Grand potential of free fermions on the stacked square–octagon lattice with two types of bond at T = 1/2

The infinite stacked square–octagon lattice has sites A, B, C and D in each cell (r₁,r₂,r₃). With a bare letter meaning cell 0, the bonds of type 1 are the translates of A–A(0,0,1), A–B, A–C, B–B(0,0,1), B–D, C–C(0,0,1), C–D and D–D(0,0,1); those of type 2 are the translates of A–D(0,−1,0) and B–C(−1,0,0). Spinless fermions hop with the one-particle matrix h, whose elements are −1 on type 1 and −2 on type 2, with site energies 1 on A and −1 on B, C, D measured from the chemical potential. With Boltzmann's constant 1, bound W = −1/4 − T ln 2 − Ω, where Ω is the grand potential per site.

Bounds are rounded outwards (lower ones down, upper ones up), and the gaps between them come from the printed numbers.

Over h's eigenvalues ε, Ω = ⟨ε⟩/2 − T⟨ln 2cosh(ε/2T)⟩. So W is the mean of g(x) = (1/2) ln cosh(√x) over the spectrum of x = h². As a sum of T ln(1 + x/ν²) over Matsubara frequencies ν, g has derivatives of alternating sign. The largest absolute row sum of h is 7, so x ≤ 49.

Summing the squares in a row of hᵏ gives the diagonal of h²ᵏ.
At A, h²: 2² + 5×1² = 9; h⁴: 9² + 2×4² + 11×2² + 2×1² = 159; h⁶: 30² + 2×24² + 2×19² + 13² + 12×6² + 4×4² + 6×3² + 9×2² + 2×1² = 3531; h⁸: 159² + 2×96² + 4×64² + 60² + 4×56² + 2×46² + 2×40² + 8×16² + 12×12² + 26×8² + 16×4² + 2×1² = 89371.
At B and C, h²: 2² + 5×1² = 9; h⁴: 9² + 3×4² + 12×2² + 2×1² = 179; h⁶: 34² + 2×24² + 23² + 21² + 19² + 2×12² + 15×6² + 5×4² + 6×3² + 7×2² + 2×1² = 4631; h⁸: 179² + 3×112² + 2×80² + 2×72² + 5×64² + 3×56² + 2×46² + 4×24² + 10×16² + 15×12² + 21×8² + 18×4² + 2×1² = 135619.
At D, h²: 2² + 5×1² = 9; h⁴: 9² + 2×4² + 13×2² + 2×1² = 167; h⁶: 30² + 2×24² + 2×21² + 17² + 18×6² + 4×4² + 6×3² + 7×2² + 2×1² = 4019; h⁸: 167² + 2×96² + 4×72² + 4×64² + 60² + 4×56² + 2×46² + 4×24² + 8×16² + 14×12² + 26×8² + 16×4² + 2×1² = 112107.

For k = 0, 1, …, the moments mₖ = ⟨xᵏ⟩ begin 1, 9, 171, 4203, 118179, 3617779, 117556725, 3993235997. The means of (49 − x)xᵏ begin 40, 270, 4176, 87768, 2172992, 59714446.

A Gauss, Radau or Lobatto rule replaces the spectrum by a few weighted nodes with the same moments up to order K, fixing none, one or both ends of x's range as nodes. The others are the roots of a polynomial that is orthogonal under the weight which vanishes at those ends. The rule integrates a Hermite interpolant of g, whose remainder has one sign, so rules with a node at 0 give lower bounds and the others upper bounds.
K = 1: Lobatto gives (40/49) g(0) + (9/49) g(49), so W ≥ 0.579.
   Gauss gives g(9), so W ≤ 1.155.
K = 2: Radau gives (10/19) g(0) + (9/19) g(19), so W ≥ 0.868.
   Radau gives (160/169) g(27/4) + (9/169) g(49) ≈ 0.9044 + 0.1679, so W ≤ 1.073.
K = 3: Lobatto gives 0.4601 g(0) + 0.52058 g(232/15) + 0.019353 g(49) ≈ 0 + 0.843 + 0.061, so W ≥ 0.904.
   Gauss, from the roots of 5x² − 148x + 477, gives 0.7608 g((74 − √3091)/5) + 0.2392 g((74 + √3091)/5) ≈ 0.4742 + 0.5260, so W ≤ 1.001.
K = 4: Radau, from the roots of 53x² − 2129x + 15700, gives 0.3568 g(0) + 0.5108 g(9.732) + 0.1324 g(30.44) ≈ 0 + 0.620 + 0.319, so W ≥ 0.939.
   Radau, from the roots of 2615x² − 66200x + 173844, gives 0.6997 g(2.976) + 0.2924 g(22.34) + 0.007857 g(49) ≈ 0.372 + 0.590 + 0.025, so W ≤ 0.987.
K = 5: Lobatto, from the roots of 3951x² − 139008x + 865652, gives 0.3205 g(0) + 0.4993 g(8.086) + 0.1766 g(27.10) + 0.003611 g(49) ≈ 0 + 0.538 + 0.398 + 0.011, so W ≥ 0.947.
   Gauss, from the roots of 25209x³ − 1301617x² + 16021268x − 27568332, gives 0.59254 g(2.048) + 0.33262 g(15.81) + 0.074838 g(33.77) ≈ 0.235 + 0.546 + 0.192, so W ≤ 0.973.

Gaps are relative to the last row's midpoint, W ≈ 0.962, and some odd K are skipped.
K | W ≥ | W ≤ | gap/W
6 | 0.955 | 0.969 | 1.5%
7 | 0.9575 | 0.9651 | 0.79%
8 | 0.9597 | 0.9640 | 0.45%
10 | 0.9610 | 0.9625 | 0.16%
12 | 0.96152 | 0.96198 | 0.048%
14 | 0.96165 | 0.96182 | 0.018%
These rules and 14 exact moments took 0.6 s. The high-temperature series begins 9/4 − 57/8 + 467/10 − 223227/560 ≈ −356.8, with growing terms. At K = 8, knowing only x ≤ 98 gives W ≤ 0.9646, and having no ceiling W ≤ 0.9651, which multiply the gap by 1.1 and 1.3.

Now reverse the hopping's sign on the D–D(0,0,1) bonds.
At A, h²: 2² + 5×1² = 9; h⁴: 9² + 11×2² + 2×1² = 127; h⁶: 22² + 2×19² + 2×16² + 13² + 4×6² + 6×4² + 6×3² + 17×2² + 2×1² = 2251.
At B and C, h²: 2² + 5×1² = 9; h⁴: 9² + 3×4² + 10×2² + 2×1² = 171; h⁶: 34² + 23² + 2×22² + 19² + 17² + 2×12² + 5×6² + 7×4² + 4×3² + 13×2² + 4×1² = 3975.
At D, h²: 2² + 5×1² = 9; h⁴: 9² + 9×2² + 2×1² = 119; h⁶: 22² + 3×17² + 2×12² + 2×6² + 6×4² + 2×3² + 19×2² + 6×1² = 1907.
The moments become 1, 9, 147, 3027, 70931, 1808499, …, first differing at m₂. With the same K for both models, it takes K = 5 to prove that this lowers Ω, by W ≥ 0.991 against the old bound, W ≤ 0.973.